Ground-state bootstrap of a double well coupled to two harmonic modes

On the whole of ℝ³, with ħ = 1, H = ½(p_x² + p_y² + p_z²) + V and
  V = 0.25(x² − 3)² + x + 3(y − x/2)² + (z − x/2)².
Bound the ground energy E₀ on both sides.

Bounds, including derived ones, are rounded outwards (lower ones down, upper ones up). Widths, growth factors and percentages come from the printed numbers, and keep two significant digits.

Expanded, V = 0.25x⁴ − 0.5x² − 3xy − xz + 3y² + z² + x + 2.25. The partial derivatives of V are
  V_x = x³ − x − 3y − z + 1
  V_y = −3x + 6y
  V_z = −x + 2z
Stationarity, ⟨[H, O]⟩ = 0, gives
  O = xp_x: ⟨p_x²⟩ = ⟨x⁴⟩ − ⟨x²⟩ − 3⟨xy⟩ − ⟨xz⟩ + ⟨x⟩
  O = yp_y: ⟨p_y²⟩ = −3⟨xy⟩ + 6⟨y²⟩
  O = zp_z: ⟨p_z²⟩ = −⟨xz⟩ + 2⟨z²⟩
  O = p_x: ⟨x³⟩ − ⟨x⟩ − 3⟨y⟩ − ⟨z⟩ + 1 = 0
  O = p_y: −3⟨x⟩ + 6⟨y⟩ = 0
So E₀ = ⟨ε⟩, with ε = 0.75x⁴ − x² − 6xy − 2xz + 6y² + 2z² + 1.5x + 2.25.

Every state has ⟨O†O⟩ ≥ 0, and the ground state also has ⟨O†[H, O]⟩ ≥ 0, as O cannot lower its energy. For O = ∂_x + W, with a polynomial W, these are ⟨P⟩ ≥ 0 and ⟨N⟩ ≥ 0, where
  P = xV_x + W² − W_x, N = ½V_xx − 2WV_x + 0.5|∇W|², and likewise in the other variables.

From below:
  O = ∂_x + 2.25 + 0.487x − 0.582y − 0.244z − 0.665x²: P₁ = 1.442225x⁴ − 0.64771x³ + 0.77406x²y + 0.32452x²z − 3.755331x² − 3.566868xy − 1.237656xz + 0.338724y² + 0.284016yz + 0.059536z² + 4.5215x − 2.619y − 1.098z + 4.5755
  O = ∂_y + 0.557 − 1.15x + 2.38y − 0.038z − 0.165x²: P₂ = 0.027225x⁴ + 0.3795x³ − 0.7854x²y + 0.01254x²z + 1.13869x² − 8.474xy + 0.0874xz + 11.6644y² − 0.18088yz + 0.001444z² − 1.2811x + 2.65132y − 0.042332z − 2.069751
  O = ∂_z + 0.41 − 0.664x − 0.038y + 1.39z − 0.121x²: P₃ = 0.014641x⁴ + 0.160688x³ + 0.009196x²y − 0.33638x²z + 0.341676x² + 0.050464xy − 2.84592xz + 0.001444y² − 0.10564yz + 3.9321z² − 0.54448x − 0.03116y + 1.1398z − 1.2219
  ε − 0.5P₁ − 0.499P₂ − 0.5P₃ − 0.001V_x − 0.002V_y + 0.001V_z = 0.007981725x⁴ + 0.0531405x³ + 0.0002866x²y − 0.00032746x²z + 0.13862119x² − 0.013272xy − 0.0018246xz + 0.0093804y² + 0.00107112yz + 0.003461444z² + 0.1567589x − 0.00692868y + 0.003223668z + 1.605005749
This equals 1.534 + vᵀGv, where the positive pivots of G's Gaussian elimination show that it is a sum of squares:
  v = (z, y, x², x, 1), G = [0.003461444, 0.00053556, −0.00016373, −0.0009123, 0.001611834; 0.00053556, 0.0093804, 0.0001433, −0.006636, −0.00346434; −0.00016373, 0.0001433, 0.007981725, 0.02657025, 0.02; −0.0009123, −0.006636, 0.02657025, 0.09862119, 0.07837945; 0.001611834, −0.00346434, 0.02, 0.07837945, 0.071005749], pivots ≈ 0.0035, 0.0093, 0.0080, 0.0048, 0.0014
Hence E₀ ≥ 1.534.

Give weight 1 to x and weight 2 to y, z and each momentum. Both conditions, for all O up to a total weight, and stationarity, for products of two such O, form a semidefinite program in the moments. Its least and greatest ⟨H⟩ bound E₀, and its duals are checked exactly. The width between the bounds is relative to the zero-point energy, E₀ − min V ≈ 3.35.

constraints | free moments | lower | upper | width | seconds
⟨V⟩ with position moments only | 13 | −1.8087 | none | — | 0.01
weight 2, without ⟨O†[H, O]⟩ ≥ 0 | 9 | 1.5403 | none | — | 0.02
weight 2 (8 operators) | 10 | 1.5403 | 4.41 | 0.86 | 0.04
weight 3 (14 operators) | 28 | 1.542149 | 4.32 | 0.83 | 0.09
weight 4 (35 operators) | 60 | 1.54224197 | 1.5422441 | 6.4×10⁻⁷ | 1
weight 5 (56 operators) | 136 | 1.54224199 | 1.54224201 | 6.0×10⁻⁹ | 7

Trial states give E₀ ≤ 1.626 (Hartree product) and E₀ ≤ 1.54224201 (24 oscillator states a variable). The bootstrap's upper bound passes the first at weight 4.

With constraints left out at weight 4, each bound's distance from the opposite end of the best interval, [1.54224199, 1.54224201], grows by the factor in brackets:

restriction | lower | upper
no product of two momenta | 1.5422396 (×60) | 2.02 (×2.3×10⁵)
no O above weight 2 mixes variables | 1.542226 (×400) | 2.38 (×4.0×10⁵)
⟨O†O⟩ only without momenta | 0.96 (×1.5×10⁷) | 3.86 (×1.1×10⁶)
⟨O†[H, O]⟩ ≥ 0 only to weight 3, stationarity kept | 1.542156 (×2200) | 4.31 (×1.3×10⁶)
no O of weight 4 acts on y | 1.54224120 (×20) | 1.5447 (×1200)

The same constraints bound other means. The further columns are uncertified.

mean of | certified at weight 4 | a loose optimum at weight 2, without ⟨O†[H, O]⟩ ≥ 0 | Hartree product state
x | [−1.73150, −1.73149] | −1.73 | −1.75
y | [−0.86575, −0.86574] | −0.87 | −0.87
z | [−0.86575, −0.86574] | −0.87 | −0.87
x² | [3.19550, 3.19552] | 3.19 | 3.23
y² | [0.97256, 0.97257] | 0.97 | 0.97
z² | [1.11590, 1.11591] | 1.12 | 1.12
xy | [1.54889, 1.54890] | 1.55 | 1.53
yz | [0.76475, 0.76476] | 0.76 | 0.76
xz | [1.53596, 1.53598] | 1.54 | 1.53

The covariance of x and y is in [0.04984, 0.04988], so they are correlated. The variance of z is at least 0.366, so the dipole sum rule makes its polarizability at least 4 × 0.366² ≥ 0.535. A Gaussian with variances 0.17, 0.2 and 0.35, centred at (−1.8, −0.88, −0.88), gives E₀ ≤ 1.647, above the best upper bound by 3.1% of the zero-point energy.